Matching powers in a factorization for a particle on the 3-sphere

(a) A particle on the unit 3-sphere has H = −∇² + V with V = −(1/2) cos θ − (13/4) cos²θ + 3 cos³θ − 9 cos⁴θ (ħ²/2m = 1), where θ is the angle from a pole. E₀ is its lowest energy. Choose the factorization so as to cancel as much of V as possible. Does it give E₀ exactly?
(b) As in (a), with V = −(7/2) cos θ − (21/4) cos²θ + 9 cos³θ − 9 cos⁴θ.

Bounds are rounded outwards (lower ones down, upper ones up). Gaps and percentages come from the rounded numbers as printed.

(a) The ground state has no node, so work among functions of θ alone. Here ∇²ψ = ψ″ + 2ψ′ cot θ, with weight sin²θ. With c = cos θ ∈ [−1, 1], V = −9c⁴ + 3c³ − 13c²/4 − c/2.

For real W(θ), integrating ‖ψ′ + Wψ‖² by parts gives H = A†A + U, with A = d/dθ + W and U = V + div W − W², where div W = W′ + 2W cot θ. As A†A ≥ 0, E₀ ≥ inf U, and a number lies under U if the difference can be written with no negative term. Take W = (ac + b) sin θ, and cancel the coefficients in U of
  c⁴: a² − 9 = 0, take a = 3
  c³: 2ab + 3 = 6b + 3 = 0, so b = −1/2

With W = (3c − 1/2) sin θ,
  div W = 12c² − 3c/2 − 3 and W² = −9c⁴ + 3c³ + 35c²/4 − 3c + 1/4
  U = c − 13/4
  U + 17/4 = c + 1 ≥ 0
so E₀ ≥ −17/4 = −4.25, though not with equality, as U isn't constant.

It pays to cancel less. For W = (23c/8 − 3/4) sin θ,
  div W = 23c²/2 − 9c/4 − 23/8 and W² = −529c⁴/64 + 69c³/16 + 493c²/64 − 69c/16 + 9/16
  U = −47c⁴/64 − 21c³/16 + 35c²/64 + 25c/16 − 55/16
  U + 4 = (c + 2/3)²[(1 − c)(47c/64 + 205/192) + 13/72] + (5/72)(c + 1/3)² ≥ 0
so E₀ ≥ −4.

Upper bound. The mean energy of any trial state is at least E₀. Take ψ = 1 − c, so that ψ′ = sin θ. Averaging over the normalized measure, ⟨cⁿ⁺²⟩/⟨cⁿ⟩ = (n + 1)/(n + 4) and odd moments vanish, so ⟨c²⟩ = 1/4, ⟨c⁴⟩ = 1/8 and ⟨c⁶⟩ = 5/64. Then
  norm = ⟨c² − 2c + 1⟩ = 1/4 + 1 = 5/4
  kinetic = ⟨−c² + 1⟩ = −1/4 + 1 = 3/4
  potential = ⟨−9c⁶ + 21c⁵ − 73c⁴/4 + 9c³ − 9c²/4 − c/2⟩ = −45/64 − 73/32 − 9/16 = −227/64
and E₀ ≤ (3/4 − 227/64)/(5/4) = −179/80 < −2.23.

A more flexible state does better. Take ψ = 1 − 2c + 4c², so that ψ′ = (2 − 8c) sin θ. With ⟨c⁸⟩ = 7/128 as well,
  norm = ⟨16c⁴ − 16c³ + 12c² − 4c + 1⟩ = 2 + 3 + 1 = 6
  kinetic = ⟨−64c⁴ + 32c³ + 60c² − 32c + 4⟩ = −8 + 15 + 4 = 11
  potential = ⟨−144c⁸ + 192c⁷ − 208c⁶ + 116c⁵ − 52c⁴ + 10c³ − 5c²/4 − c/2⟩ = −63/8 − 65/4 − 13/2 − 5/16 = −495/16
and E₀ ≤ (11 − 495/16)/6 = −319/96 < −3.32.

So −4.00 ≤ E₀ ≤ −3.32, a gap of 6.2% of the zero-point energy (10.9). Numerically (uncertified) E₀ ≈ −3.852. On the same scale the lower bounds −4.25 and −4.00 miss it by 3.7% and 1.4%, and the upper bounds −2.23 and −3.32 by 15% and 4.9%.

(b) With c = cos θ ∈ [−1, 1], V = −9c⁴ + 9c³ − 21c²/4 − 7c/2.

Take W = (ac + b) sin θ, and cancel the coefficients in U of
  c⁴: a² − 9 = 0, take a = 3
  c³: 2ab + 9 = 6b + 9 = 0, so b = −3/2

With W = (3c − 3/2) sin θ,
  div W = 12c² − 9c/2 − 3 and W² = −9c⁴ + 9c³ + 27c²/4 − 9c + 9/4
  U = c − 21/4
  U + 25/4 = c + 1 ≥ 0
so E₀ ≥ −25/4 = −6.25, though not with equality, as U isn't constant.

It pays to cancel less. For W = (47c/16 − 13/8) sin θ,
  div W = 47c²/4 − 39c/8 − 47/16 and W² = −2209c⁴/256 + 611c³/64 + 1533c²/256 − 611c/64 + 169/64
  U = −95c⁴/256 − 35c³/64 + 131c²/256 + 75c/64 − 357/64
  U + 243/40 = (c + 4/5)²[(c + 1)(107/256 − 95c/256) + 41/160] + (101c/1600 + 523/8000) ≥ 0
so E₀ ≥ −243/40 = −6.075.

Upper bound. Take ψ = 1 − 2c, so that ψ′ = 2 sin θ. Averaging over the normalized measure, ⟨cⁿ⁺²⟩/⟨cⁿ⟩ = (n + 1)/(n + 4) and odd moments vanish, so ⟨c²⟩ = 1/4, ⟨c⁴⟩ = 1/8 and ⟨c⁶⟩ = 5/64. Then
  norm = ⟨4c² − 4c + 1⟩ = 1 + 1 = 2
  kinetic = ⟨−4c² + 4⟩ = −1 + 4 = 3
  potential = ⟨−36c⁶ + 72c⁵ − 66c⁴ + 16c³ + 35c²/4 − 7c/2⟩ = −45/16 − 33/4 + 35/16 = −71/8
and E₀ ≤ (3 − 71/8)/2 = −47/16 < −2.937.

A more flexible state does better. Take ψ = 1 − 3c + 6c², so that ψ′ = (3 − 12c) sin θ. With ⟨c⁸⟩ = 7/128 as well,
  norm = ⟨36c⁴ − 36c³ + 21c² − 6c + 1⟩ = 9/2 + 21/4 + 1 = 43/4
  kinetic = ⟨−144c⁴ + 72c³ + 135c² − 72c + 9⟩ = −18 + 135/4 + 9 = 99/4
  potential = ⟨−324c⁸ + 648c⁷ − 702c⁶ + 306c⁵ − 189c⁴/4 − 33c³ + 63c²/4 − 7c/2⟩ = −567/32 − 1755/32 − 189/32 + 63/16 = −2385/32
and E₀ ≤ (99/4 − 2385/32)/(43/4) = −1593/344 < −4.630.

So −6.075 ≤ E₀ ≤ −4.630, a gap of 11% of the zero-point energy (13.7). Numerically (uncertified) E₀ ≈ −6.0343. On the same scale the lower bounds −6.250 and −6.075 miss it by 1.6% and 0.30%, and the upper bounds −2.937 and −4.630 by 23% and 10%.